Bounds on the lowest ²Σu⁺ and ⁴Σu⁺ levels of Li₂He₂⁷⁺ (line with spacings R, 2R/3 and R, R = 1 bohr)

Three electrons move in the continuum around fixed nuclei: Li(1), He(1), He(2) and Li(2) lie on a line in that order, with spacings R, 2R/3 and R, where R = 1. In atomic units Ĥ = h₁ + h₂ + h₃ + 1/r₁₂ + 1/r₁₃ + 1/r₂₃, with h = −∇²/2 − 3/r_Li(1) − 2/r_He(1) − 2/r_He(2) − 3/r_Li(2). Energies omit the nuclear repulsion, 4/0.6667 + 2·6/1 + 2·6/1.6667 + 9/2.6667 ≈ 28.575. The point group is D∞h, of whose rotations about the z axis only multiples of 45° are used to sort the states. In each of the sectors ²Σu⁺ (transforming like z) and ⁴Σu⁺, the levels are E₀ ≤ E₁ ≤ …, with each multiplet counted once. Enclose E₀.

Bounds are rounded outwards (lower ones and ρ down, upper ones up). Percentage gaps come from the printed numbers.

The simplest bound unites the centres. With the hydrogen-like g_A = −∇²/2 − 10/r_A, h = (3/10)g_Li(1) + (1/5)g_He(1) + (1/5)g_He(2) + (3/10)g_Li(2), so dropping the repulsion and filling each g's shells gives at least −112.5 for doublets (1s² 2s) and −75 for quartets (1s 2s 2p). The states of h below −2.44 are counted by the eigenvalues above 1 of its Birman–Schwinger kernel. Expanding that in 2024 Sturmians, with a bound on the rest, shows that eigenvalue number 27 is at most 0.971, so there are only 26: 6×σg + 4×σu + 3×πu + 2×πg + δg + δu + φu. Gaussian orbitals |i⟩ approximate those, and πu + σu + 2×σg + πg more allow for correlation. Bounds on their residuals prove h ≥ Σ eᵢ|i⟩⟨i| − 2.44(1 − P), where P projects on all 33. These are the main ones used below, with their radius about the centre of charge, their mean inverse distance from each kind of centre (which shows where they sit) and their e:

orbital | √⟨r²⟩ | ⟨1/r_Li(1)⟩ | ⟨1/r_He(1)⟩ | e
1σg | 0.823 | 0.98 | 1.87 | −10.111
1σu | 1.27 | 1.59 | 1.01 | −9.107
2σg | 1.28 | 1.58 | 1.18 | −8.228
2σu | 1.16 | 1.10 | 1.53 | −5.857
1πu | 1.2 | 0.69 | 1.03 | −5.691
3σg | 1.6 | 0.61 | 0.85 | −4.609
1δg | 1.7 | 0.53 | 0.67 | −3.676
4σg | 2.3 | 0.67 | 0.64 | −3.639

Without repulsion a configuration has its bare energy, the sum of its e. Bazley's projection restores part of the repulsion: by Cauchy–Schwarz, 1/r₁₂ is at least the operator that is (Q r₁₂ Q)⁻¹ on a set Q of orbital pairs and 0 elsewhere. One use of it is to split Ĥ into pairs, as half the sum of hᵢ + hⱼ + 2/rᵢⱼ. Each term is then above −17.971 (³Σu⁺) as a triplet and −18.229 (¹Σg⁺) as a singlet. That gives (3/4)(−17.971 − 18.229) ≥ −27.150 for doublets, which have on average 3/2 pairs of each kind, and (3/2)(−17.971) ≥ −26.957 for quartets, whose three pairs are all triplets. With the three projected repulsions kept together, a state with an electron outside P is only known to lie above the other two electrons' bound plus that electron's −2.44. That is a ceiling on the bounds, at −19.111 − 2.44 = −21.551 for doublets and −18.571 − 2.44 = −21.011 for quartets. With all pairs in Q, the sectors with the lowest bounds are:

sector | lowest configuration | bare | configurations | E₀ ≥
²Σu⁺ | (1σg)² 1σu | −10.111 − 10.111 − 9.107 = −29.329 | 772 | −26.708
²Σg⁺ | (1σg)² 2σg | −10.111 − 10.111 − 8.228 = −28.450 | 786 | −26.037
²Πu | (1σg)² 1πu | −10.111 − 10.111 − 5.691 = −25.913 | 1045 | −23.272
²Πg | 1σg 1σu 1πu | −10.111 − 9.107 − 5.691 = −24.909 | 1031 | −22.749
²Δg | (1σg)² 1δg | −10.111 − 10.111 − 3.676 = −23.898 | 724 | −21.674
⁴Σu⁺ | 1σg 1σu 2σg | −10.111 − 9.107 − 8.228 = −27.446 | 327 | −25.464
⁴Σg⁺ | 1σg 1σu 2σu | −10.111 − 9.107 − 5.857 = −25.075 | 301 | −22.854
⁴Πg | 1σg 1σu 1πu | −10.111 − 9.107 − 5.691 = −24.909 | 484 | −22.840
⁴Πu | 1σg 2σg 1πu | −10.111 − 8.228 − 5.691 = −24.030 | 475 | −21.980
⁴Δu | 1σg 1σu 1δg | −10.111 − 9.107 − 3.676 = −22.894 | 328 | −21.178

The next bare energies in ²Σu⁺ are 1σg 1σu 2σg at −27.446, (1σg)² 2σu at −26.079 and 1σu (2σg)² at −25.563. The next bare energies in ⁴Σu⁺ are 1σg 2σg 2σu at −24.196, 1σg 1σu 3σg at −23.827 and 1σg 1σu 4σg at −22.857. With Q limited to pairs of the lowest orbitals (46 s in all), the ceiling and the first two levels' bounds are:

orbitals | ²Σu⁺ ceiling | E₀ ≥ | E₁ ≥ | ⁴Σu⁺ ceiling | E₀ ≥ | E₁ ≥
2 | −21.659 | −26.946 | −26.858 | −21.069 | −26.858 | −24.198
3 | −21.616 | −26.850 | −25.046 | −21.035 | −25.608 | −23.509
4 | −21.605 | −26.802 | −24.940 | −21.020 | −25.513 | −23.190
8 | −21.595 | −26.786 | −24.932 | −21.019 | −25.512 | −23.189
12 | −21.581 | −26.763 | −24.909 | −21.017 | −25.507 | −22.217
18 | −21.574 | −26.750 | −24.866 | −21.015 | −25.488 | −22.031
26 | −21.570 | −26.742 | −24.854 | −21.014 | −25.481 | −22.014
29 | −21.565 | −26.732 | −24.838 | −21.013 | −25.478 | −22.008
33 | −21.551 | −26.708 | −24.799 | −21.011 | −25.464 | −21.990

For a normalized ψ of K symmetrized correlated Gaussians, λ = ⟨Ĥ⟩ is an upper bound and r = (Ĥ − λ)ψ is the residual. If λ < ρ ≤ E₁, then (Ĥ − E₀)(Ĥ − ρ) ≥ 0, which gives Temple's E₀ ≥ λ − ‖r‖²/(ρ − λ). Even with half its kinetic energy, h is certified to stay above −16.6. So with T the electrons' kinetic energy and any s > 0, Ĥ + c ≥ (T + s)/2 for c = 49.8 + s/2. Dividing the product by Ĥ + c discounts the residual's short wavelengths, and gives the weighted bound E₀ ≥ λ − μ(ρ + c)/(ρ − λ) for a certified μ ≥ 2⟨r|(T + s)⁻¹|r⟩. Both norms are rounded up far enough to cover the rounding of λ.

²Σu⁺ has ρ = −24.799, s = 10 and c = 54.8:

K | λ | ‖r‖² | μ | Temple's bound | weighted bound | seconds
2 | −25.331 | 47.5 | 1.25 | −114.7 | −95.823 | 0.2
4 | −25.940 | 45.7 | 0.860 | −66.0 | −48.553 | 0.4
8 | −26.275 | 37.2 | 0.445 | −51.5 | −35.321 | 1.0
16 | −26.467 | 28.6 | 0.225 | −43.7 | −30.514 | 2.4
32 | −26.555 | 19.5 | 0.0907 | −37.7 | −28.105 | 6.7
64 | −26.589 | 12.2 | 0.0271 | −33.41 | −27.044 | 24
128 | −26.599 | 6.36 | 0.00697 | −30.14 | −26.716 | 89

In the last row ρ − λ = 1.800, so the weighted bound subtracts 0.00697·30.001/1.800 ≤ 0.117.

⁴Σu⁺ has ρ = −21.99, s = 10 and c = 54.8:

K | λ | ‖r‖² | μ | Temple's bound | weighted bound | seconds
2 | −24.805 | 58.8 | 0.911 | −45.7 | −35.424 | 0.2
4 | −25.161 | 41.2 | 0.352 | −38.2 | −28.804 | 0.4
8 | −25.317 | 33.4 | 0.181 | −35.4 | −27.102 | 1.0
16 | −25.385 | 20.6 | 0.0693 | −31.46 | −26.055 | 2.5
32 | −25.412 | 11.8 | 0.0196 | −28.87 | −25.600 | 6.5
64 | −25.4198 | 7.46 | 0.00506 | −27.60 | −25.4683 | 24
128 | −25.42158 | 3.19 | 0.000945 | −26.352 | −25.43062 | 95

In the last row ρ − λ = 3.43158, so the weighted bound subtracts 0.000945·32.81/3.43158 ≤ 0.00904.

Here are the lower bounds together. In brackets is each one's gap to the best upper bound, relative to the ionization energy (the ion's ground energy, from a separate trial function, less this level's upper bound: −19.056 + 26.599 = 7.543 for ²Σu⁺) and the mean electron repulsion (1.981 for ⁴Σu⁺).

method | ²Σu⁺ | ⁴Σu⁺
united centres | −112.5 (1139%) | −75 (2503%)
bare | −29.329 (36%) | −27.446 (102%)
pairs | −27.150 (7.3%) | −26.957 (78%)
Bazley, 33 orbitals | −26.708 (1.4%) | −25.464 (2.1%)
Temple | −30.14 (47%) | −26.352 (47%)
weighted | −26.716 (1.6%) | −25.43062 (0.46%)
E₀ ∈ | [−26.708, −26.599] | [−25.43062, −25.42158]

⁴Σu⁺ − ²Σu⁺ is in [1.16838, 1.28642], and the first row whose bound on ⁴Σu⁺ proves that order is "Bazley, 33 orbitals". Adding 28.575 for the centres puts ²Σu⁺ above 1.867, at least 13.589 above separated ground-state Li⁺ + Li²⁺ + He²⁺ + He²⁺ (at most −(3 − 5/16)² − 9/2 ≤ −11.722, by a screened 1s² trial function). Adding 28.575 for the centres puts ⁴Σu⁺ above 3.144, at least 14.144 above separated ground-state Li²⁺ + Li²⁺ + He⁺ + He²⁺ (−9/2 − 9/2 − 2 = −11). The lowest doublet is ²Σu⁺, as the same methods give ²Σg⁺ ≥ −26.037, ²Πu ≥ −23.272, ²Πg ≥ −22.749 and at least −21.674 in every other sector. The lowest quartet is ⁴Σu⁺, as the same methods give ⁴Σg⁺ ≥ −22.854, ⁴Πg ≥ −22.840, ⁴Πu ≥ −21.980 and at least −21.178 in every other sector. The last trial functions have these means, which are not bounds (Σ runs over the electrons or their pairs, and equivalent centres are averaged):

state | kinetic energy | r₁₂ | Σ1/rᵢⱼ | Σ1/r_Li(1) | Σ1/r_He(1)
²Σu⁺ | 10.765 | 1.59 | 2.487 | 3.813 | 4.243
⁴Σu⁺ | 13.493 | 1.81 | 1.981 | 4.186 | 3.944